Casimir bounds for Fe₈ as a sulfide-bridged singly bridged double cubane

Sites 1, 2, 3, 6, 7, 8 are Fe²⁺ (s = 2); sites 4, 5 are Fe³⁺ (s = 5/2). H = Σ J Sᵢ·Sⱼ over 13 bonds (model values, cm⁻¹):
J = 300 on 4–5
J = 150 on 1–4, 2–4, 3–4, 5–6, 5–7, 5–8
J = 100 on 1–2, 1–3, 2–3, 6–7, 6–8, 7–8
Bound E₀, the lowest of its 562,500 energies, by splitting H into solvable pieces.

Bounds are rounded outwards (lower ones down, upper ones up). Gaps come from the printed bounds.

If H is a sum of pieces, E₀ is at least the sum of their lowest eigenvalues. S(A) sums the spins on the sites A, so S(A)² = Σ s(s+1) + 2Σ Sᵢ·Sⱼ. Two such spins of sizes a and b, coupled to c (written a ⊗ b → c), have S(A)·S(B) = [c(c+1) − a(a+1) − b(b+1)]/2. Images are under the 72 symmetries generated by (2 3), (7 8), (6 7), (1 2) and (1 6)(2 7)(3 8)(4 5).

Minimizing each bond, E₀ ≥ −6×100×2×(2 + 1) − 6×150×2×(5/2 + 1) − 300×(5/2)×(5/2 + 1) = −12525. That would need S₄·S(1,2,3,5) = −3×7 − 8.75 = −29.75, below its minimum −23.75.

A star is a site with some of its neighbours. A linear program shares the couplings among stars:
  150 S₄·S(1,2,3,5) ≥ −150×(5/2)×(17/2 + 1) = −3562.5; likewise S₅·S(4,6,7,8)
  50 S₁·S(2,3) ≥ −50×2×(4 + 1) = −500; likewise S₂·S(1,3), S₃·S(1,2), S₆·S(7,8), S₇·S(6,8) and S₈·S(6,7)
Pairs in several pieces get their full J: 2×50 = 100 on 1–2; 2×150 = 300 on 4–5 (and pairs equivalent by symmetry). So E₀ ≥ −2×3562.5 − 6×500 = −10125. No weights do better: ⟨Sᵢ·Sⱼ⟩ = −5 on 1–2, 1–3, 1–4, 2–3, 2–4, 3–4, 5–6, 5–7, 5–8, 6–7, 6–8, 7–8; −8.75 on 4–5 obeys all such inequalities at this energy. But it makes S(1,2,3,4)² = 26.75 + 2×(−6×5) = −33.25, below its minimum 0.75.

Adding triangles and tetrahedra:
  50 S(1,2,3,4)² ≥ 50×(1/2)×(3/2) = 37.5; likewise S(5,6,7,8)²
  50 S₄·S(1,5) ≥ −50×(5/2)×(9/2 + 1) = −687.5; likewise S₄·S(2,5), S₄·S(3,5), S₅·S(4,6), S₅·S(4,7) and S₅·S(4,8)
Pairs in several pieces get their full J: 100 + 50 = 150 on 1–4; 6×50 = 300 on 4–5 (and pairs equivalent by symmetry). Subtract the squares' s(s+1) terms, 300×6 + 100×8.75 = 2675. So E₀ ≥ 2×37.5 − 6×687.5 − 2675 = −6725. Bicliques such as S(1,2)·S(3,4) gain nothing.

S(A)², S(B)² and S(A)·S(B) commute, so mixed pieces are solvable too, bonded or not:
  150 S₄·S(1,2,3,5) + 30 S(1,2,3,5)² is least at 5/2 ⊗ 11/2 → 3: 150×(−16.25) + 30×35.75 = −1365 [2 images]
  −60 S₄·S(6,7,8) + 20 S(6,7,8)² is least at 5/2 ⊗ 3 → 11/2: −60×7.5 + 20×12 = −210 [2 images]
Pairs in several pieces get their full J: 60 + 40 = 100 on 1–2; 60 − 60 = 0 on 1–5; 2×150 = 300 on 4–5 (and pairs equivalent by symmetry). Subtract the squares' s(s+1) terms, 60×8.75 + 300×6 = 2325. So E₀ ≥ −2×1365 − 2×210 − 2325 = −5475.

Any state's mean energy bounds E₀ from above. A collinear state with 2, 3, 5, 6 down frustrates 1–4, 2–3, 5–6, 7–8 and gives −1875 − 4×750 − 4×400 + 2×400 + 2×750 = −4175. In a coupled state Sᵢ acts as gᵢS(A) (projection theorem), with g = 1 at first. Joining A to B adds the energy K times the product S(A)·S(B), where K = Σ J gᵢgⱼ over the bonds between them:
  Align S(1,2) to 4: g = 1/2, inner bonds 100×4 = 400.
  Align S(4,7) to 9/2: g = 4/9 for s = 2 and 5/9 for s = 5/2.
  S₆ with S₈, 2 ⊗ 2 → 1: product (2 − 6 − 6)/2 = −5, K = 100, energy −500; g scales by 1/2 and 1/2.
  S(1,2) with S₃, 4 ⊗ 2 → 3: product (12 − 20 − 6)/2 = −7, K = 2×100×(1/2) = 100, energy −700; g scales by (20 − 7)/12 = 13/12 and −1/12.
  S(1,2,3) with S₅, 3 ⊗ 5/2 → 11/2: product (35.75 − 12 − 8.75)/2 = 7.5, K = 0, energy 0; g scales by (12 + 7.5)/35.75 = 6/11 and 5/11.
  S(4,7) with S(6,8), 9/2 ⊗ 1 → 11/2: product (35.75 − 24.75 − 2)/2 = 4.5, K = 2×100×(4/9)×(1/2) = 400/9, energy 200; g scales by (24.75 + 4.5)/35.75 = 9/11 and 2/11.
  S(1,2,3,5) with S(4,6,7,8), 11/2 ⊗ 11/2 → 0: product (0 − 35.75 − 35.75)/2 = −35.75, K = 2×150×(13/44)×(5/11) + 150×(−1/22)×(5/11) + 300×(5/11)×(5/11) + 2×150×(1/11)×(5/11) + 150×(4/11)×(5/11) = 1500/11, energy −4875.
So E₀ ≤ 400 − 500 − 700 + 200 − 4875 = −5475, with S = 0.

method | certified E₀ | relative gap to −5475.0
13 bonds | ≥ −12525.0 | 129%
+ 46 stars | ≥ −10125.0 | 85%
+ 10 triangles and tetrahedra | ≥ −6725.0 | 23%
+ 6 bicliques | ≥ −6725.0 | 23%
4 pieces as above | ≥ −5475.0 | 0
SDP, ⟨O†O⟩ ≥ 0 for O linear in the spins (5 moments, <0.1 s) | ≥ −6393.8 | 17%
SDP, O quadratic (37 moments, <0.1 s) | ≥ −5481.3 | 0.12%
collinear | ≤ −4175.0 | 24%
coupled | ≤ −5475.0 | 0

The bounds meet: E₀ = −5475 cm⁻¹ exactly, and the coupled state minimizes every piece of the last split at once.